Ising model on the garnet lattice, with J₁, J₂ and J₃

The infinite garnet lattice has sites (0,2,−3), (−1,0,−2), (3,0,−2), (0,−2,−1), (2,−3,0), (−2,−1,0), (2,1,0), (−2,3,0), (0,2,1), (−3,0,2), (1,0,2), (0,−2,3), repeated with periods (4,4,4), (4,−4,4) and (−4,4,4), with metric R² = x² + y² + z². Each site has a spin σ = ±1, and H = Σ J σᵢσⱼ, counting each pair once, with couplings labelled by symmetry class.

class | R² | example | pairs per site
1 | 6 | (2,1,0) to (0,2,1) | 2
2 | 14 | (−2,−1,0) to (0,2,1) | 4
3 | 16 | (2,−3,0) to (2,1,0) | 1

Bound the ground-state energy per site, E₀, for (J₁, J₂, J₃) = (3, 1, 1), (4, 1, 2), (4, −1, −1) and (4, 3, −2).

With spatial averages C = ⟨σᵢσⱼ⟩, the energy per site is E = 2J₁C₁ + 4J₂C₂ + J₃C₃. An inequality that holds in every state of a small cluster can be averaged over all the cluster's symmetry images. That makes it a linear constraint on these moments in any configuration, periodic or not. Below, a, b, c, … are the values on a cluster's sites, in order, and brackets give the classes of their pairs. Each step adds a constraint that the last optimum violates, and minimizes E again. The steps were picked from a wider search, with the final certificate known.

For (3, 1, 1), E = 6C₁ + 4C₂ + C₃. Term by term, E ≥ −11 at the moments (C₁, C₂, C₃) = (−1, −1, −1).
On the triangle a (−2,−1,0), b (0,2,1), c (1,0,2) [bc in class 1; ab, ac in 2], ⟨(a+b+c)²⟩ = 3 + 2C₁ + 4C₂ ≥ 1, as the sum is odd, so L₁ = 1 + C₁ + 2C₂ ≥ 0. It was −2 at the last optimum; now linear programming gives E ≥ −7 at (−1, 0, −1).
On the equilateral triangle a (2,1,0), b (0,2,1), c (1,0,2) [all pairs in class 1], (a+b+c)² ≥ 1 gives L₂ = 1 + 3C₁ ≥ 0. It was −2; now E ≥ −13/3 at (−1/3, −1/3, −1).
On (2,−3,0), (2,1,0), (1,0,2) [bc in 1; ac in 2; ab in 3], (a+b+c)² ≥ 1 gives L₃ = 1 + C₁ + C₂ + C₃ ≥ 0. It was −2/3; now E ≥ −11/3 at (−1/3, −1/3, −1/3).
On a (−1,0,−2), b (−2,−1,0), c (2,1,0), d (−2,3,0), e (0,2,1), f (−3,0,2), g (1,0,2), add these lines, whose means follow the arrows:
  2(bf + de) + ab + cg + eg → 7C₁
  2(be + df + ef) + ad + ae + bg → 9C₂
  2bd + fg → 3C₃
  af − cd → 0, in a further class 4′, with R² = 20
Over 2⁷ states the least sum is −5, so L₄ = 5 + 7C₁ + 9C₂ + 3C₃ ≥ 0. It was −4/3; now E ≥ −29/9 at (−1/3, −1/3, 1/9).
The certificate is E + 29/9 = (1/2)L₁ + (19/18)L₂ + (1/3)L₄, in which no term is negative. From above, a search of periodic cells suggests σ = −1 only at (1,0,−6), (−2,1,−4), (2,3,−4), (−1,0,−2), (3,0,−2), (1,4,−2), (0,−2,−1), (4,−2,1), (0,2,1), (5,0,2), (3,4,2), (0,−2,3), (4,2,3), (0,2,5), (−1,0,6), (3,0,6), (1,4,6), (1,0,10), with periods (8,0,0), (0,8,0), (4,4,12) (36-site cell). Per cell 48 of 72, 96 of 144 and 16 of 36 pairs are antiparallel, which matches the optimum, so E₀ = −29/9.
Relative to the ordering energy (a uniformly random configuration’s energy minus this one’s), 29/9, the gap went 241%, 117%, 34%, 14%, 0, and dropping one constraint reopens it to 9.2% (L₁), 66% (L₂) or 14% (L₄). For general couplings the multipliers are (4J₂ − 3J₃)/2 on L₁, (12J₁ − 12J₂ − 5J₃)/18 on L₂ and J₃/3 on L₄. Varying J₂ alone, the proof holds for 3/4 ≤ J₂ ≤ 31/12. Above 31/12 the structure is beaten by σ = −1 only at (−1,0,−2), (0,−2,−1), (−2,−1,0), (2,5,0), (5,0,2), (0,2,5), with periods (4,4,4), (4,−4,4), (−4,4,4) (12-site cell), with moments (1, −1, −1).

For (4, 1, 2), E = 8C₁ + 4C₂ + 2C₃. With L₁ to L₄, E ≥ −38/9 at (−1/3, −1/9, −5/9).
The certificate is E + 38/9 = (14/9)L₂ + L₃ + (1/3)L₄. Take σ = −1 only at (0,2,−7), (0,−2,−5), (2,−1,−4), (0,2,−3), (3,0,−2), (4,2,−1), (−2,−1,0), (2,5,0), (0,2,1), (1,0,2), (−1,4,2), (4,2,3), (2,−1,4), (−2,5,4), (−1,0,6), (1,4,6), (2,1,8), (1,0,10), with periods (8,0,0), (0,8,0), (4,4,12) (36-site cell). Per cell 48 of 72, 80 of 144 and 28 of 36 pairs are antiparallel, which matches the optimum, so E₀ = −38/9.
Relative to the ordering energy, 38/9, dropping one constraint reopens the gap to 74% (L₂), 7.0% (L₃) or 11% (L₄). The simpler choice of σ = −1 only at (3,0,−2), (−2,−1,0), (2,5,0), (0,2,1), (5,0,2), (0,−2,3), with periods (4,4,4), (4,−4,4), (−4,4,4) (12-site cell) has moments (−1/3, 1/3, −1), so the certificate's nonzero term is L₄ = 8/3, and it lies (1/3)·(8/3) = 8/9 above the lower bound.

For (4, −1, −1), E = 8C₁ − 4C₂ − C₃. With L₁ to L₄, E ≥ −23/3 at (−1/3, 1, 1).
On the sites of L₁, (b+c−a)² ≥ 1 gives L₅ = 1 + C₁ − 2C₂ ≥ 0. It was −4/3; now E ≥ −5 at (−1/3, 1/3, 1).
On the sites of L₃, (b+c−a)² ≥ 1 gives L₆ = 1 + C₁ − C₂ − C₃ ≥ 0. It was −2/3; now E ≥ −13/3 at (−1/3, 1/3, 1/3).
On the sites of L₄, add:
  2(bf + de) + ab + cg + eg → 7C₁
  −(ad + ae + bg) − 2(be + df + ef) → −9C₂
  −fg − 2bd → −3C₃
  af − cd → 0, in class 4′
Over 2⁷ states the least sum is −5, so L₇ = 5 + 7C₁ − 9C₂ − 3C₃ ≥ 0. It was −4/3; now E ≥ −35/9 at (−1/3, 1/3, −1/9).
The certificate is E + 35/9 = (31/18)L₂ + (1/2)L₅ + (1/3)L₇. Take σ = −1 only at (2,−1,−4), (−1,0,−2), (1,4,−2), (4,2,−1), (0,2,1), (5,0,2), (3,4,2), (2,−1,4), (−2,5,4), (0,2,5), (0,−2,7), (2,1,8), with periods (8,0,0), (0,8,0), (4,4,12) (36-site cell). Per cell 48 of 72, 48 of 144 and 20 of 36 pairs are antiparallel, which matches the optimum, so E₀ = −35/9.
Relative to the ordering energy, 35/9, the gap went 97%, 29%, 11%, 0, and dropping one constraint reopens it to 51% (L₂), 7.6% (L₅) or 11% (L₇). For general couplings the multipliers are (12J₁ + 12J₂ + 5J₃)/18 on L₂, (3J₃ − 4J₂)/2 on L₅ and −J₃/3 on L₇. Varying J₃ alone, the proof holds for −4/3 ≤ J₃ ≤ 0. Above 0 the structure is beaten by σ = −1 only at (3,0,−2), (−2,−1,0), (2,5,0), (0,2,1), (5,0,2), (0,−2,3), with periods (4,4,4), (4,−4,4), (−4,4,4) (12-site cell), with moments (−1/3, 1/3, −1).

For (4, 3, −2), E = 8C₁ + 12C₂ − 2C₃. With L₁ to L₇, E ≥ −26/3 at (−1/3, −1/3, 1).
The certificate is E + 26/3 = 6L₁ + (2/3)L₂ + 2(1 − C₃). Take σ = −1 only where y ≡ 0, 1 mod 4 (12-site cell). Per cell 16 of 24, 32 of 48 and 0 of 12 pairs are antiparallel, which matches the optimum, so E₀ = −26/3.
Relative to the ordering energy, 26/3, dropping one constraint reopens the gap to 48% (L₁). Dropping just L₂ costs nothing. As C₂ = −1/3 + (1/2)L₁ − (1/6)L₂, any configuration within ε of E₀ has −1/3 − (1/4)ε ≤ C₂ ≤ −1/3 + (1/12)ε.

The searches whose results were kept took 1 s.